Ground-state energy of soft matter in 3 dimensions with the soft-core repulsion 1/(1 + (r/1.15)¹²)

Identical classical particles lie in 3 dimensions at mean density 1, with the pair energy v(r) = 1/(1 + (r/1.15)¹²). They may coincide. Bound e₀, the infimum of the energy per particle e over all periodic configurations, with any cell and any number of particles in it.

Bounds are rounded outwards (lower ones down, upper ones up). Unless stated otherwise, gaps come from the printed bounds, and shares of the gap are rounded so that they add up.

Poisson summation gives, for any smooth and rapidly falling radial h,
e = [ĥ(0) − h(0)]/2 + ½ Σ n (v − h)(r) + ½ Σ m ĥ(k),
where n is the mean number of partners at distance r, m ≥ 0 is the Bragg intensity at |k| > 0 (1 for each reciprocal vector of a lattice), and transforms use exp(−2πik·x). The first term is Cohn and Kumar's bound if h ≤ v and ĥ ≥ 0. Numerically v̂(0) = 7.076, and v̂ dips to −0.42 at k = 0.77, so h = v isn't allowed. The bcc crystal has its first Bragg shell at 1.122, and putting that at the dip would take (1.122/0.77)³ = 3.1 particles per site.

The best trial crystal from a wider scan, and four of its rivals, with each pair on a site costing v(0) = 1. Both v and e use the unrounded r, and e covers all shells, with the tail bounded.
crystal | per site | first three r (n) on other sites | v(r) | e, at most
fcc | 3 | 1.619 (36), 2.289 (18), 2.804 (72) | 0.0162, 0.000258, 2.27×10⁻⁵ | 1.2957
ideal hcp | 3 | 1.619 (36), 2.289 (18), 2.644 (6) | 0.0162, 0.000258, 4.59×10⁻⁵ | 1.2957
bcc | 3 | 1.574 (24), 1.817 (18), 2.57 (36) | 0.0227, 0.00411, 6.45×10⁻⁵ | 1.311
fcc | 2 | 1.414 (24), 2 (12), 2.449 (48) | 0.0771, 0.00130, 0.000115 | 1.437
ideal hcp | 2 | 1.414 (24), 2 (12), 2.309 (4) | 0.0771, 0.00130, 0.000232 | 1.437
Thick alternating slabs of two crystals do better: fcc with 3 per site (volume 0.94 per particle, e ≤ 1.377005) and fcc with 2 per site (volume 1.19 per particle, e ≤ 0.985726). The lever rule gives them 19/25 and 6/25 of the particles, so e₀ ≤ 1.2831.

A certificate of degree 3. With x = 0.5πr² and y = πk²/0.5, the transform takes x, x², x³ times e⁻ˣ to 1.5 − y, 3.75 − 5y + y², 13.125 − 26.25y + 10.5y² − y³ times 0.5^(−3/2) e⁻ʸ. So
h = (0.999 + 0.183x + 0.0978x² − 0.0355x³) e⁻ˣ has
ĥ = 0.5^(−3/2) (1.1743125 + 0.259875y − 0.27495y² + 0.0355y³) e⁻ʸ.
Interval arithmetic proves h ≤ v and ĥ ≥ 0. It's nearly tight at r = 0 (v = 1.000, h = 0.9990), r = 1.56 (v = 0.02511, h = 0.02503) and k = 0.87 (ĥ = 0.00024). With ĥ(0) = 3.3215 it gives e₀ ≥ 1.16.

Higher degrees, verified in the same way, with the best of five widths. Gaps are relative to the upper bound. The shells (uncertified) are the first with a weight over 0.001 in the relaxed optimum, the cheapest n, m ≥ 0 that obey Poisson's formula to that degree. No configuration need have them.
degree | x/πr² | r (n) | k (m) | lower bound | gap | seconds (for that width)
3 | 0.5 | 0 (1.43), 1.56 (36) | 0.865 (15) | 1.164 | 9.3% | 0.09
7 | 0.5 | 0 (1.52), 1.558 (34.2), 2.618 (86.5) | 0.84 (13.6), 1.415 (35.1) | 1.2018 | 6.3% | 0.06
15 | 0.5 | 0 (1.54), 1.557 (34), 2.555 (64.3) | 0.837 (13.4), 1.374 (25.4) | 1.2058 | 6.0% | 0.1
27 | 0.5 | 0 (1.54), 1.558 (34), 2.551 (63.1) | 0.837 (13.4), 1.372 (24.9) | 1.2059 | 6.0% | 0.1
41 | 0.8 | 0 (1.54), 1.557 (34), 2.551 (63.1) | 0.837 (13.4), 1.372 (24.9) | 1.2059 | 6.0% | 0.3
So 1.2059 ≤ e₀ ≤ 1.2831.

The gap, from unrounded values, shell by shell in the best trial state (within a slab, m is multiplied by its density):
crystal, per site | shell | n or m | share of gap
fcc, 3 | r = 0 | 2 | under 0.1%
fcc, 3 | r = 1.586 | 36 | 4.2%
fcc, 3 | k = 0.772 | 8.51 | 33.4%
fcc, 3 | k = 0.892 | 6.38 | 7.8%
fcc, 2 | r = 0 | 1 | under 0.1%
fcc, 2 | r = 1.499 | 24 | 6.0%
fcc, 2 | k = 0.817 | 6.72 | 0.6%
fcc, 2 | k = 0.944 | 5.04 | 4.8%
The density difference between the slabs, which is intensity near k = 0, supplies 22.6%. Farther shells supply 20.6%.

The last h also proves e₀ ≥ 1.7059ρ − 0.5 at every density ρ. If no two particles are closer than r₀, h ≤ v is only needed beyond it, and degree 41 gives e ≥ 1.2161 for r₀ = 0.1, e ≥ 1.2485 for r₀ = 0.2 and e ≥ 1.3104 for r₀ = 0.3. So no configuration that keeps all particles 0.3 apart can reach e₀.